Delsarte–Yudin and Cohn–Woo three-point bounds for 23 particles on the sphere S⁹ with the Riesz repulsion 1/r^(3/2)

N = 23 classical particles lie on the unit sphere in ℝ¹⁰, and r is the chord between two. The energy E sums 1/r^(3/2) over all 253 pairs, and E₀ is its minimum.

Bounds are rounded outwards (lower ones down, upper ones up). The percentages that pairs and triples leave or close come from the printed bounds, and shares of the slack are rounded so that they add up.

With t = x·y = 1 − r²/2, a pair has f(t) = 1/(2 − 2t)^(3/4). The zonal polynomials of S⁹ are P₁ = t, P₂ = (10t² − 1)/9, P₃ = (4t³ − t)/3, P₄ = (56t⁴ − 24t² + 1)/33, … By the addition theorem, each structure factor S_k = 1 + (2/23) Σ_pairs P_k(t) is a sum of squares. For h = Σ c_k P_k,
E = 264.5 c₀ − 11.5 h(1) + Σ_pairs (f − h) + 11.5 Σ_(k≥1) c_k S_k,
so E₀ ≥ 264.5 c₀ − 11.5 h(1) if h ≤ f and c₁, c₂, … ≥ 0.

Where should h touch f? The uniform moments are ⟨t^j⟩ = 0, 1/10, 0, 1/40, … If S₁ to S_m vanished, a particle's 22 partners would have Σ t^j = 23⟨t^j⟩ − 1 = −1, 13/10, −1, −17/40, … up to j = m. Rule m, the Gauss or Radau quadrature for these sums, puts w partners at each root t of a polynomial. As f's derivatives are nonnegative, its Hermite interpolant there is an h ≤ f. Each has c_k ≥ 0, and proves E₀ ≥ 11.5 Σ w f. The last column is the rule's own 1 + Σ w P_(m+1)(t), which no real configuration can make negative. All entries are calculated from the unrounded t and w.
m | polynomial | t (w) | f(t) | lower bound | S_(m+1)
1 | 22t + 1 | −1/22 (22) | 0.5751 | 145.50 | −1.4
2 | (t + 1)(70t − 1) | −1 (1.3), 0.014 (20.7) | 0.3536, 0.6011 | 148.378 | −0.39
3 | 40t² + 30t − 1 | −0.782 (2.09), 0.032 (19.91) | 0.3855, 0.6093 | 148.760 | 2.0
At m = 4, the rule has a root outside (−1, 1). Rule 3 has S₅ = 0.88, S₆ = 0.84, S₇ = 0.98, S₈ = 1.0, S₉ = 1.1, and nothing negative up to k = 16, so by duality those degrees add nothing.

For an explicit h of degree 3, round the nodes to −0.8, −0.8, 0, 0 (doubled where h is tangent). Calculated unrounded and shown to 5 decimals, f's divided differences are
order 0: 0.38262, 0.38262, 0.5946, 0.5946
order 1: 0.15943, 0.26497, 0.44595
order 2: 0.13193, 0.22622
order 3: 0.11786
h = 0.38262 + 0.15943(t + 0.8) + 0.13193(t + 0.8)² + 0.11786(t + 0.8)²t
= 0.5946 + 0.44595t + 0.32052t² + 0.11786t³
= 0.62666 + 0.47542 P₁ + 0.28846 P₂ + 0.0884 P₃.
Here f − h = (t + 0.8)²t² f⁽⁴⁾(ξ)/24 ≥ 0, h(1) = 1.47894 and E₀ ≥ 148.74.

Could real particles follow rule 3? Call its shells A, B. The polynomials ℓ_a = Σ ℓ_ak P_k that are 1 on shell a and 0 on the others are 0.0393 − 1.2286 P₁, 0.9607 + 1.2286 P₁. Sums of their products would be uniform averages, so a pair in shell c, at t, would carry 23 Σ ℓ_ak ℓ_bk P_k(t)/n_k − ℓ_a(1)δ_bc − ℓ_b(1)δ_ac triangles with the other sides a and b, where n_k = 1, 10 counts harmonics. The table uses the unrounded t and ℓ.
ab on c | Gram determinant | count
AA on A | −1.791 | −0.301
AB on A | −0.185 | 1.393
BB on A | 0.385 | 18.514
AA on B | −0.185 | 0.146
AB on B | 0.385 | 1.946
BB on B | 0.997 | 16.961
The count is negative for AA on A. The count is positive, although a negative determinant forbids the triangle, for AB on A and AA on B. About one particle, each of its B partners would see others at azimuthal cosines −0.784 (×1.946), 0.031 (×16.961), so (from the unrounded values) their structure factors on S⁸ would start 0, 0, 0.09, 2.02, 0.93, 0.76.

For three distinct particles x, y, z let u = x·y, v = x·z, p = y·z − uv and q = (1 − u²)(1 − v²). The zonal polynomials of the azimuths about x become Q₀ = 1, Q₁ = p, Q₂ = (9p² − q)/8, Q₃ = (11p³ − 3pq)/8, Q₄ = (143p⁴ − 66p²q + 3q²)/80, Q₅ = (39p⁵ − 26p³q + 3pq²)/16, … Averaged over triples, M_k[i, j] = 21⟨u^i v^j Q_k⟩ + ⟨u^(i+j) (1 − u²)^k⟩ is positive semidefinite, by the same addition theorem, and the Gram determinant requires q ≥ p². A semidefinite program adds this up to total degree D, and interval arithmetic verifies its bound.
D | moments | nearest shells t (w) with w > 0.06, uncertified | lower bound | seconds
6 | 22 | −1 (0.5), −0.68 (1.7), 0.03 (19.4), 0.25 (0.4) | 148.833 | 0.3
8 | 40 | −1 (0.1), −0.85 (1.5), −0.14 (4.6), 0.06 (15.7), 0.42 (0.1) | 148.9706 | 0.6
10 | 66 | −1 (0.5), −0.8 (0.9), −0.43 (0.4), −0.03 (14.9), 0.15 (5.2) | 148.9945 | 1.3
12 | 101 | …, −0.95 (0.3), −0.72 (0.7), −0.13 (4.6), 0.03 (14.1), 0.23 (1.9) | 149.0107 | 1.0
14 | 146 | …, −0.76 (0.8), −0.26 (0.8), −0.03 (12.8), 0.09 (5.8), 0.27 (1.1) | 149.0155 | 11
16 | 203 | …, −0.41 (0.2), −0.11 (4.2), 0.02 (14), 0.19 (1.5), 0.29 (0.6) | 149.0160 | 24

The best of 1000 numerical descents has, numerically, 2 kinds of site (18 + 5). Its pairs lie at t = −1 (×9), −0.809 (×5), −1/8 (×72), 0 (×90), 1/8 (×72), 0.309 (×5), where f = 0.3536, 0.3812, 0.5443, 0.5946, 0.6572, 0.7846 (at the unrounded t). Its verified energy gives 149.0160 ≤ E₀ ≤ 149.0380. Random positions average 163.72, so the correlation energy (the amount that the upper bound saves) is 14.68. Pairs alone leave 1.9% of the correlation energy. Triples close 26.3% of that at D = 6, 75.8% at D = 8, 84.4% at D = 10, 90.2% at D = 12, 91.9% at D = 14 and 92.1% at D = 16, leaving 0.15%.

At D = 8 the gain over pairs (uncertified) falls to 61% without M₀, 30% without M₁ and 62% without M₂. It stays above 95% without any one of q ≥ p², M₃ and M₄. At D = 16, S₁ to S₅ are 0, 0.0048, 0.016, 2.3, 0.34 in the relaxed optimum (where 0 means under 10⁻⁴) and 0, 0.0048, 0, 2.4, 0.15 in the trial. On the trial, the certificate's slack comes from M₂ (68%), penalized triangles (20%), M₃ (9%) and smaller terms (3%). No pair's slack can exceed the gap, so interval bounds on it show that a ground state has every r ≥ 0.44.